Ground state of a quantum graph with three independent loops and six Dirichlet ends

The wires are AB, AC, AD, BJ, CF, DE, DF, EF, EG, GH, HI, IJ, BO, CO, GO, HO, IO, JO of length 1. On each, the Hamiltonian is −d²/dx². At an end marked O, ψ = 0. At the vertices A to J, ψ is continuous and its outgoing slopes add up to zero. Bound the lowest level λ₁.

Bounds are rounded outwards (lower ones down, upper ones up), and the tabulated energies are rounded up. Gaps come from the printed bounds.

The total length is 18, and every point has two routes to O that share no wire, so rearrangement onto an interval gives λ₁ ≥ π²/324 ≥ 0.0304.

The torsion function w solves −w″ = 1. Its vertex values, named after the vertices, obey Σ(own − neighbour's)/ℓ = Σℓ/2, summed over a vertex's wires, of lengths ℓ:

6A − 2B − 2C − 2D = 3
−2A + 6B − 2J = 3
−2A + 6C − 2F = 3
−2A + 6D − 2E − 2F = 3
−2D + 6E − 2F − 2G = 3
−2C − 2D − 2E + 6F = 3
−2E + 6G − 2H = 3
−2G + 6H − 2I = 3
−2H + 6I − 2J = 3
−2B − 2I + 6J = 3

So (A, B, C, D, E, F, G, H, I, J) = (375, 225, 315, 456, 423, 441, 243, 177, 159, 171)/86.

wire | ℓ | w, with x from the first end | maximum | ∫w | ∫w²
AB | 1 | 375/86 − 107x/86 − x²/2 | 4.360 at A | 3.5717 | 13.0120
AC | 1 | 375/86 − 17x/86 − x²/2 | 4.360 at A | 4.0950 | 16.8107
AD | 1 | 375/86 + 62x/43 − x²/2 | 228/43 at D | 4.9147 | 24.2299
BJ | 1 | 225/86 − 11x/86 − x²/2 | 2.616 at B | 2.3857 | 5.7256
CF | 1 | 315/86 + 169x/86 − x²/2 | 5.128 at F | 4.4787 | 20.2389
DE | 1 | 228/43 + 5x/43 − x²/2 | 5.309 at x = 5/43 | 5.1938 | 26.9892
DF | 1 | 228/43 + 14x/43 − x²/2 | 5.355 at x = 14/43 | 5.2984 | 28.0775
EF | 1 | 423/86 + 61x/86 − x²/2 | 5.170 at x = 61/86 | 5.1066 | 26.0823
EG | 1 | 423/86 − 137x/86 − x²/2 | 4.919 at E | 3.9554 | 16.0118
GH | 1 | 243/86 − 23x/86 − x²/2 | 2.826 at G | 2.5252 | 6.4271
HI | 1 | 177/86 + 25x/86 − x²/2 | 2.100 at x = 25/86 | 2.0368 | 4.1537
IJ | 1 | 159/86 + 55x/86 − x²/2 | 2.053 at x = 55/86 | 2.0019 | 4.0108
BO | 1 | 225/86 − 91x/43 − x²/2 | 2.616 at B | 1.3915 | 2.5080
CO | 1 | 315/86 − 136x/43 − x²/2 | 3.663 at C | 1.9147 | 4.7856
GO | 1 | 243/86 − 100x/43 − x²/2 | 2.826 at G | 1.4961 | 2.9051
HO | 1 | 177/86 − 67x/43 − x²/2 | 2.058 at H | 1.1124 | 1.5918
IO | 1 | 159/86 − 58x/43 − x²/2 | 1.849 at I | 1.0078 | 1.3018
JO | 1 | 171/86 − 64x/43 − x²/2 | 1.988 at J | 1.0775 | 1.4919

For a positive function, the least value of −w″/w is a lower bound (Barta), so λ₁ ≥ 1/max w ≥ 0.1867. As a trial state, w gives λ₁ ≤ ∫w/∫w² ≈ 53.564/206.35, at most 0.2596.

Grounding one more vertex (ψ = 0 there) gives a lowest level of at most λ₂. The new torsion function peaks at 2.914 for A, 4.427 for B, 3.206 for C, 13/8 for D, 2.346 for E, 2.041 for F, 4.121 for G, 4.941 for H, 5.124 for I and 5.019 for J. With D grounded it has A = 3/2, B = 3/2, C = 3/2, E = 3/2, F = 3/2, G = 3/2, H = 3/2, I = 3/2, J = 3/2 and peaks on AB, on AC, on BJ, on CF, on EF, on EG, on GH, on HI and on IJ, so Barta gives λ₂ ≥ 0.615.

With more digits, the energy of w is 53.5640/206.354 ≈ 0.25957, and its variance is 18/206.354 − 0.25957² ≈ 0.01985. Temple's bound is 0.25957 − 0.01985/(0.615 − 0.25957), so λ₁ ≥ 0.2037, above Barta's 0.1867. Each further step solves −v″ = w and replaces w by v. The table gives its energy and variance, and Temple's bound both with λ₂ ≥ 0.615 and with λ₂ ≥ 0.927, which an exact count of levels proves.

step | upper | variance | lower, with 0.615 | with 0.927 | smaller gap/upper | time so far
1 | 0.2596 | 0.01985 | 0.2037 | 0.2298 | 11% | <1 ms
2 | 0.24434 | 0.000748 | 0.2423 | 0.2432 | 0.47% | 3 ms
3 | 0.243325 | 5.08×10⁻⁵ | 0.243188 | 0.243250 | 0.031% | 6 ms
4 | 0.243255791 | 3.485×10⁻⁶ | 0.2432464 | 0.2432506 | 0.0021% | 8 ms